The ⁴F terms of g¹⁵ with Coulomb repulsion on a sphere: a test of Hund's second rule by pair counting

15 electrons occupy the 18 states of one l = 4 shell, without spin–orbit coupling. With n_λ the number of pairs of orbital angular momentum λ,
H = 100 n₀ + 17 n₁ + 20 n₂ − 7 n₃ − n₄ − 17 n₅ − 6 n₆ − 18 n₇ + 20 n₈,
scaled and rounded from Coulomb repulsion on a sphere's surface, less its monopole part. Bound E, the lowest of the two ⁴F terms, and compare it with the term that Hund's rules pick.

Bounds are rounded outwards (lower ones down, upper ones up), and the distance to Hund's term up. Gaps and percentages come from the printed numbers.

Hund's term ⁴M occurs once and contains the determinant with m = 4, …, −4 up and m = 4, 3, 2, 1, 0, −1 down. That has n₀ = 2/3, n₁ = 6, n₂ = 10/3, n₃ = 14, n₄ = 6, n₅ = 295/13, n₆ = 26/3, n₇ = 420/13 and n₈ = 34/3, so E(⁴M) ≈ −661.31.

Minimizing ⟨H⟩ over mean n_λ ≥ 0, under conditions that every state obeys, bounds E from below. Of the 105 pairs, spin 3/2 makes Y = n₁ + n₃ + n₅ + n₇ = S(S + 1)/2 + 3·15·13/8 = 75 triplets. L = 3 fixes X = 2 n₁ + 6 n₂ + 12 n₃ + 20 n₄ + 30 n₅ + 42 n₆ + 56 n₇ + 72 n₈ at 12 + 15·13·20 = 3912. So E ≥ −1470.5, at n₅ = 774/13, n₆ = 30 and n₇ = 201/13. The squares of the charge and spin multipoles of rank k ≤ 8 can't be negative: G_k = 15 + 2 Σ R_k n_λ ≥ 0 and G′_k = 45 + 2 (Σ_(λ odd) − 3 Σ_(λ even)) R_k n_λ ≥ 0, with the 6j symbol R_k = 9(−1)^λ{4 4 λ; 4 4 k}. The three holes form pairs too. In a channel of w = 2λ + 1 (singlet) or 3(2λ + 1) (triplet) states, reordering the operators counts h_λ = n_λ + w(1 − 2·15/18) ≥ 0 of them, so n₀ ≥ 2/3, n₁ ≥ 6, n₂ ≥ 10/3, n₃ ≥ 14, n₄ ≥ 6, n₅ ≥ 22, n₆ ≥ 26/3, n₇ ≥ 30 and n₈ ≥ 34/3. With v particles unpaired (the seniority), the quasi-spin Casimir gives n₀ = (15 − v)(5 − v)/36. Only v = 3 occurs here, so n₀ = 2/3.

Each step imposes the violated condition that raises the bound most. Only the closest runners-up are named, and bounds come from the unrounded minima.
1. G₂ = 15 + (1540 n₀ + 1309 n₁ + 883 n₂ + 334 n₃ − 230 n₄ − 665 n₅ − 791 n₆ − 392 n₇ + 784 n₈)/770 is −75.1 there. Imposing G₂ ≥ 0 gives E ≥ −974.6, at n₃ ≈ 26.56, n₄ ≈ 24.61, n₇ ≈ 48.44 and n₈ ≈ 5.39. In its place, n₈ ≥ 34/3 would give −1162.8, G′₆ (which was −45) would give −1265.6 and n₁ ≥ 6 would give −1273.0.
2. G₄ = 15 + (2002 n₀ + 1001 n₁ − 299 n₂ − 949 n₃ − 467 n₄ + 581 n₅ + 721 n₆ − 784 n₇ + 196 n₈)/1001 is −58.5 there. Imposing G₄ ≥ 0 gives E ≥ −760.1, at n₁ ≈ 14.71, n₃ ≈ 18.49, n₆ ≈ 28.01, n₇ ≈ 41.80 and n₈ ≈ 1.99. In its place, n₅ ≥ 22 would give −815.1, n₈ ≥ 34/3 would give −859.8 and G′₇ (which was −41) would give −868.3.
3. Imposing n₀ ≥ 2/3 gives E ≥ −719.0, at n₀ = 2/3, n₁ ≈ 14.13, n₃ = 459/25, n₆ ≈ 27.64, n₇ ≈ 42.51 and n₈ ≈ 1.69. In its place, n₅ ≥ 22 would give −734.0.
4. Imposing n₅ ≥ 22 gives E ≥ −692.9, at n₀ = 2/3, n₁ ≈ 1.87, n₃ = 719/25, n₅ = 22, n₆ ≈ 15.38, n₇ ≈ 22.37 and n₈ ≈ 13.95. In its place, G₈ (which was −15) would give −698.3.
5. Imposing n₂ ≥ 10/3 gives E ≥ −687.6, at n₀ = 2/3, n₁ ≈ 2.69, n₂ = 10/3, n₃ ≈ 23.62, n₅ = 22, n₆ ≈ 14.11, n₇ ≈ 26.69 and n₈ ≈ 11.89. In its place, G₈ (which was −2.4) would give −690.1.
6. Imposing n₁ ≥ 6 gives E ≥ −686.0, at n₀ = 2/3, n₁ = 6, n₂ = 10/3, n₃ ≈ 14.68, n₄ ≈ 7.08, n₅ = 22, n₆ ≈ 9.00, n₇ ≈ 32.32 and n₈ ≈ 9.92. In its place, n₄ ≥ 6 would give −686.3.
7. Imposing n₈ ≥ 34/3 gives E ≥ −677.0, at n₀ = 2/3, n₁ = 6, n₂ = 10/3, n₃ = 49/6, n₄ = 321/22, n₅ ≈ 28.29, n₆ = 5/66, n₇ = 423/13 and n₈ = 34/3.
8. Imposing n₃ ≥ 14 gives E ≥ −659.0, at n₀ = 2/3, n₁ = 6, n₂ = 10/3, n₃ = 14, n₄ = 257/44, n₅ ≈ 25.827, n₆ ≈ 8.826, n₇ ≈ 29.173 and n₈ = 34/3. In its place, n₆ ≥ 26/3 would give −659.3.
9. Imposing n₇ ≥ 30 gives E ≥ −655.0, at n₀ = 2/3, n₁ = 6, n₂ = 10/3, n₃ = 14, n₄ = 75/11, n₅ = 25, n₆ = 259/33, n₇ = 30 and n₈ = 34/3. In its place, G₆ (which was −0.18) would give −658.2.
10. Imposing n₆ ≥ 26/3 gives E ≥ −649.0, at n₀ = 2/3, n₁ = 6, n₂ = 10/3, n₃ = 15, n₄ = 6, n₅ = 24, n₆ = 26/3, n₇ = 30 and n₈ = 34/3.
Now all 25 hold. The linear program's multipliers give a certificate, in which no term after the first is negative in this sector. Using Σ n_λ = 105,
H = −649 + (809/9) h₀ + (119/9) h₂ + (166/9) h₁ + (449/9) h₈ + (121/9) h₇ + (65/9) h₆ − (94/9) (Y − 75) − (5/9) (X − 3912) ≥ −649.

The best ⁴F vector in 7 determinants, with n_λ ≈ 0.67, 6.04, 3.33, 15.08, 6.00, 23.78, 8.67, 30.10, 11.33, gives E ≤ −646.8. Its excess of 2.2 over −649.0 comes from the certificate's terms (multiplier times value in the unrounded state), led by (121/9)·0.100 for h₇ (61%) and (166/9)·0.0428 for h₁ (36%). The other 3% is rounding. The linear program (7 ms) leaves a gap of 15% of 14.6, that vector's distance to ⁴M. For O cubic in the fermion operators, O†O + OO† ≥ 0 has no three-body part. These T1 and T2 conditions (0.1 s) don't change the figure.
So 12.3 ≤ E − E(⁴M) ≤ 14.6. The ⁴F terms obey Hund's second rule, as is proved from step 8 on.

Lower and upper bounds on the lowest term of each of these types, measured from ⁴M:
term | how many | linear program | + T1, T2 | at most
⁴P | 1 | 17.8 | 17.8 | 18.0
⁴F | 2 | 12.3 | 12.3 | 14.6
⁴G | 1 | 7.8 | 7.8 | 27.8
⁴H | 1 | 2.3 | 4.5 | 33.4
⁴I | 1 | 1.8 | 2.9 | 5.4
⁴K | 1 | 1.3 | 1.3 | 9.4